A strict-correlation bound on the ground state of five electrons hopping on 8 sites of a face-centred cubic lattice

A finite lattice model has five spin-½ electrons, at most two per site. With coordinates in units of 1/√2, the sites are A (2,0,0), B (1,1,0), C (0,2,0), D (2,2,0), E (0,1,1), F (2,1,1), G (1,2,1), H (2,3,1). The Coulomb pair energy 60/r is rounded to w = 60, 42, 35, 30, 27 at squared distances r² = 1, 2, 3, 4, 5. A pair on one site has w = 90. An attraction −w to each of G and H (−90 on the site itself) gives the rounded site energies v = A −62, B −95, C −95, D −120, E −90, F −102, G −150, H −150. With n_i counting the particles on site i, the Hamiltonian is Ĥ = T + Σ v_i n_i + W, where W is the total repulsion and T hops with amplitude −t = −5 along the bonds AB, AF, BC, BD, BE, BF, BG, CE, CG, DF, DG, DH, EG, FG, GH. E₀ is its lowest eigenvalue.

Bounds are rounded outwards (lower ones down, upper ones up). Gaps come from the printed numbers.

The pair energies are
   A  B  C  D  E  F  G  H
A 90 60 30 42 35 60 35 27
B    90 60 60 60 60 60 35
C       90 42 60 35 60 35
D          90 35 60 60 60
E             90 42 60 30
F                90 60 42
G                   90 60
H                      90

Upper bounds. Without hopping, a best configuration (list of occupied sites) is ACEHH, with repulsion 30 + 35 + 27 + 27 + 60 + 35 + 35 + 30 + 30 + 90 = 399 and site energy −547, so E₀ ≤ −148. A trial vector from diagonalizing 1568 states of least |S_z| gives E₀ ≤ −174.48, with ⟨n⟩ = A 0.81, B 0.14, C 0.64, D 0.10, E 0.63, F 0.20, G 0.57, H 1.91. Gaps are relative to the 26.48 that hopping gains.

Lower bounds. For any potential u, Ĥ = (T + Σ (v_i + u_i) n_i) + (W − Σ u_i n_i). The first part describes free fermions, and is at least the sum of its lowest filled levels, which are rounded down here. The second is classical, and is at least its minimum over the 504 configurations.
1. Take u = 0. The filled levels sum to −2·157.73 − 2·146.10 − 120.63 = −728.29. The classical minimum is 396, at ACDEH (tied with ACEFH). So E₀ ≥ −332.29 (gap 596%).
2. Take u = −v, which leaves bare hopping. The filled levels sum to −2·20.96 − 2·6.37 − 5.00 = −59.66. The classical minimum is 399 − 547 = −148, at ACEHH (tied with ACGHH and AEGHH). So E₀ ≥ −207.66 (gap 125%).
3. Take the mean field of the trial occupations, Σ_{j≠i} w_ij ⟨n_j⟩ + 45⟨n_i⟩, rounded and shifted: u = (0, 76, 38, 83, 33, 61, 97, 29). The filled levels sum to −2·121.73 − 2·68.81 − 63.35 = −444.43. The classical minimum is 441 − 244 = 197, at CDEFH. So E₀ ≥ −247.43 (gap 275%).
4. Maximize over u, which is Kohn–Sham theory with the strictly correlated functional, and round: u = (0, 56, 33, 66, 28, 44, 90, 76). The filled levels sum to −2·80.09 − 2·72.45 − 66.58 = −371.66. The classical minimum is 459 − 275 = 184, at ACGHH (tied with ADEGH, AEGHH, BCFHH and CEFHH). So E₀ ≥ −187.66 (gap 50%).

Before u is rounded, mixtures of the free ground states and of the classical minima share one density, A 0.55, B 0.19, C 0.63, D 0.21, E 0.63, F 0.45, G 0.55, H 1.79 (uncertified). The determinant of the filled levels is itself a trial state, with energy at most −163.7. The gap of 13.18 has two sources: the trial vector lies 5.74 above step 4's sum of levels and 7.44 above its classical minimum. Eight of the vector's likeliest configurations are
configuration | repulsion W | Σu | W − Σu above its minimum | probability
ACGHH | 459 | 275 | 0 | 0.179
AEGHH | 454 | 270 | 0 | 0.178
ACEHH | 399 | 213 | 2 | 0.170
CEFHH | 441 | 257 | 0 | 0.062
ABCHH | 434 | 241 | 9 | 0.027
ABEHH | 429 | 236 | 9 | 0.027
ABGHH | 489 | 298 | 7 | 0.023
AGGHH | 544 | 332 | 28 | 0.022

Changing the hopping, with u optimized anew and each gap relative to that hopping's gain:
t | E₀ ≥, with u = 0 | E₀ ≥, best u | E₀ ≤ | gap
1 | −324.4 | −153.36 | −150.78 | 93%
3 | −327.0 | −168.92 | −160.50 | 67%
5 | −332.3 | −187.66 | −174.48 | 50%
10 | −356.6 | −239.80 | −219.24 | 29%
30 | −542.0 | −463.14 | −433.30 | 10%
100 | −1348.0 | −1277.42 | −1242.72 | 3.2%